Intermediate Hamiltonians for the Pöschl–Teller well

In the continuum in three dimensions, H = −∇² + V(r) (ħ = 1, mass ½), with V(r) = −110 sech²(r). Bound the lowest level E with ℓ = 2 and with ℓ = 3, by splitting off a solvable Coulomb Hamiltonian H₀ and projecting the rest on N functions. Errors, in brackets, are relative to the binding energy.

Bounds are rounded outwards (lower ones down, upper ones up), and the Sturmians' κ and Z in the safe direction. Errors come from the printed numbers.

Write H = H₀ + W with W > 0. By Cauchy–Schwarz, W ≥ Σ|i⟩(B⁻¹)ᵢⱼ⟨j| for any N functions, where Bᵢⱼ = ⟨i|1/W|j⟩. Bazley takes H₀'s lowest eigenstates, so the levels are bounded below by those of an N×N matrix, but capped at the first level of H₀ that is left out. Ritz's upper bound uses ⟨i|W|j⟩ in place of B⁻¹. Integrals and eigenvalues are enclosed in interval arithmetic, and errors are measured from the middle of a validated node count's interval. The tables give that matrix's lowest eigenvalue, the cap, and the resulting bounds.

For ℓ = 2, −47.1719328 < E < −47.1719326, and the next level is between −23.34 and −23.33. The base potential −53/r leaves W = 53/r − 110 sech²(r). H₀'s levels begin −2809/36, −2809/64 and −28.09, and its first two reduced radial functions are r³e^(−53r/6) and (1 − 53r/24)r³e^(−53r/8). In the first, ⟨1/W⟩ ≈ 0.0391764, whose inverse 25.5256 replaces ⟨W⟩ ≈ 62.7040. For N = 2, with normalized functions, B ≈ [[0.03917639, −0.03758362], [−0.03758362, 0.1335660]] and B⁻¹ ≈ [[34.9640, 9.83837], [9.83837, 10.2553]].
N | matrix's lowest | cap | lower | Ritz | lower, next level
1 | −52.502 | −2809/64 | −52.6 (12%) | −15.3 (68%) | −43.9 (88%)
2 | −49.26 | −28.09 | −49.3 (4.5%) | −46.1 (2.3%) | −28.1 (20%)
3 | −48.019 | −2809/144 | −48.02 (1.8%) | −46.86 (0.66%) | −27.6 (18%)
4 | −47.636 | −2809/196 | −47.64 (0.99%) | −47.02 (0.32%) | −27.0 (16%)
6 | −47.409 | −2809/324 | −47.41 (0.50%) | −47.106 (0.14%) | −26.2 (12%)

The deeper base −92/r, tuned for N = 6, has the levels −2116/9, −529/4 and −84.64. In its lowest state, ⟨1/W⟩ ≈ 0.00351835, whose inverse 284.224 replaces ⟨W⟩ ≈ 366.385. For N = 2, with normalized functions, B ≈ [[0.00351835, −0.00164337], [−0.00164337, 0.00932284]] and B⁻¹ ≈ [[309.725, 54.5964], [54.5964, 116.887]].
N | matrix's lowest | cap | lower | Ritz | lower, next level
1 | 49.11 | −529/4 | −132.3 (180%) | 132 (380%) | −133 (470%)
2 | −41.12 | −84.64 | −84.7 (80%) | −32.6 (31%) | −84.7 (263%)
3 | −47.17046 | −529/9 | −58.8 (25%) | −47.1641 (0.017%) | −58.8 (152%)
4 | −47.172133 | −2116/49 | −47.17214 (0.00044%) | −47.17136 (0.0012%) | −43.2 (85%)
6 | −47.172086 | −2116/81 | −47.17209 (0.00033%) | −47.17174 (0.00041%) | −26.2 (12%)
The cap sets the lower bound on E at N = 1, 2 and 3.

Bound Coulomb states are not complete, but the Sturmians Sₙ, which are r³ e^(−κr) times Laguerre polynomials orthonormal in the weight 1/r, are. With a base −Z/r, they make H₀ + κ² diagonal, with entries 2κ(n + 3) − Z for n = 0, 1, …. Projecting W on Sₙ/r then proves E ≥ −κ² if that diagonal plus B⁻¹ is positive, and no omitted entry is negative. Any Z ≥ 50 keeps W positive, and Z is taken about as large as the omitted entries allow. The Ritz column uses its own κ, at which −κ² is its result. For N = 1, κ = 6.907 and Z = 55.2 give the entries −13.758 and 0.056, and B⁻¹ ≈ 13.7612 lifts the first to 0.0032. For N = 2, κ = 6.878 and Z = 68 give the entries −26.732, −12.976 and 0.78. Then B ≈ [[0.035148259, −0.0093330172], [−0.0093330172, 0.038524183]], and the sum [[3.674961, 7.366508], [7.366508, 14.76636]] has determinant 0.00036.
N | κ | Z | lower | Sturmian Ritz | time
1 | 6.907 | 55.2 | −47.71 (1.1%) | −40.9 (13%) | 0.1 s
2 | 6.878 | 68 | −47.31 (0.29%) | −46.89 (0.60%) | 0.3 s
3 | 6.86914 | 82 | −47.186 (0.030%) | −46.92 (0.53%) | 0.4 s
4 | 6.86835 | 96 | −47.1743 (0.0050%) | −47.144 (0.059%) | 0.5 s
6 | 6.8681891 | 123 | −47.172022 (0.00019%) | −47.1685 (0.0073%) | 0.8 s
From below, six Sturmians beat the best result with six bound states.

For ℓ = 3, −32.4768767 < E < −32.4768766, and the next level is between −12.90 and −12.89. With the base −53/r, H₀'s levels begin −2809/64, −28.09 and −2809/144, and its first two reduced radial functions are r⁴e^(−53r/8) and (1 − 53r/40)r⁴e^(−53r/10). In the first, ⟨1/W⟩ ≈ 0.1171039, whose inverse 8.53943 replaces ⟨W⟩ ≈ 15.9182. For N = 2, with normalized functions, B ≈ [[0.117104, −0.0198120], [−0.0198120, 0.0817705]] and B⁻¹ ≈ [[8.90442, 2.15743], [2.15743, 12.7521]].
N | matrix's lowest | cap | lower | Ritz | lower, next level
1 | −35.35 | −28.09 | −35.4 (9.0%) | −27.9 (14%) | −28.1 (118%)
2 | −35.22 | −2809/144 | −35.3 (8.7%) | −29.9 (7.9%) | −19.6 (52%)
3 | −34.91 | −2809/196 | −35.0 (7.8%) | −30.8 (5.2%) | −15.2 (18%)
4 | −34.67 | −2809/256 | −34.7 (6.8%) | −31.2 (3.9%) | −15.2 (18%)
6 | −34.37 | −7.0225 | −34.4 (5.9%) | −31.56 (2.8%) | −15.2 (18%)

The deeper base −110/r, tuned for N = 6, has the levels −3025/16, −121 and −3025/36. In its lowest state, ⟨1/W⟩ ≈ 0.00434821, whose inverse 229.980 replaces ⟨W⟩ ≈ 279.872. For N = 2, with normalized functions, B ≈ [[0.00434821, −0.00174246], [−0.00174246, 0.00893859]] and B⁻¹ ≈ [[249.467, 48.6304], [48.6304, 121.354]].
N | matrix's lowest | cap | lower | Ritz | lower, next level
1 | 40.92 | −121 | −121.0 (273%) | 91 (380%) | −121 (838%)
2 | −26.77 | −3025/36 | −84.1 (159%) | −21.2 (35%) | −84.1 (552%)
3 | −32.4768137 | −3025/49 | −61.8 (90%) | −32.47653 (0.0011%) | −61.8 (379%)
4 | −32.4768641 | −3025/64 | −47.3 (46%) | −32.47663 (0.00076%) | −47.3 (267%)
6 | −32.4769118 | −30.25 | −32.476912 (0.00011%) | −32.47677 (0.00033%) | −30.3 (135%)
The cap sets the lower bound on E at N = 1, 2, 3 and 4.

With Sturmians, the entries are 2κ(n + 4) − Z. For N = 1, κ = 5.767 and Z = 57.6 give the entries −11.464 and 0.07, and B⁻¹ ≈ 11.4666 lifts the first to 0.0026. For N = 2, κ = 5.7064 and Z = 68 give the entries −22.3488, −10.936 and 0.4768. Then B ≈ [[0.044644098, −0.0023666120], [−0.0023666120, 0.035651413]], and the sum [[0.129678, 1.49217], [1.49217, 17.2124]] has determinant 0.0055.
N | κ | Z | lower | Sturmian Ritz | time
1 | 5.767 | 57.6 | −33.26 (2.4%) | −31.1 (4.2%) | 90 ms
2 | 5.7064 | 68 | −32.564 (0.27%) | −31.2 (3.9%) | 0.2 s
3 | 5.7009 | 79 | −32.501 (0.074%) | −32.35 (0.39%) | 0.3 s
4 | 5.69942 | 91 | −32.4834 (0.020%) | −32.431 (0.14%) | 0.5 s
6 | 5.698875 | 113 | −32.47718 (0.00093%) | −32.4730 (0.012%) | 0.8 s
From below, these Sturmians don't beat the best result with six bound states.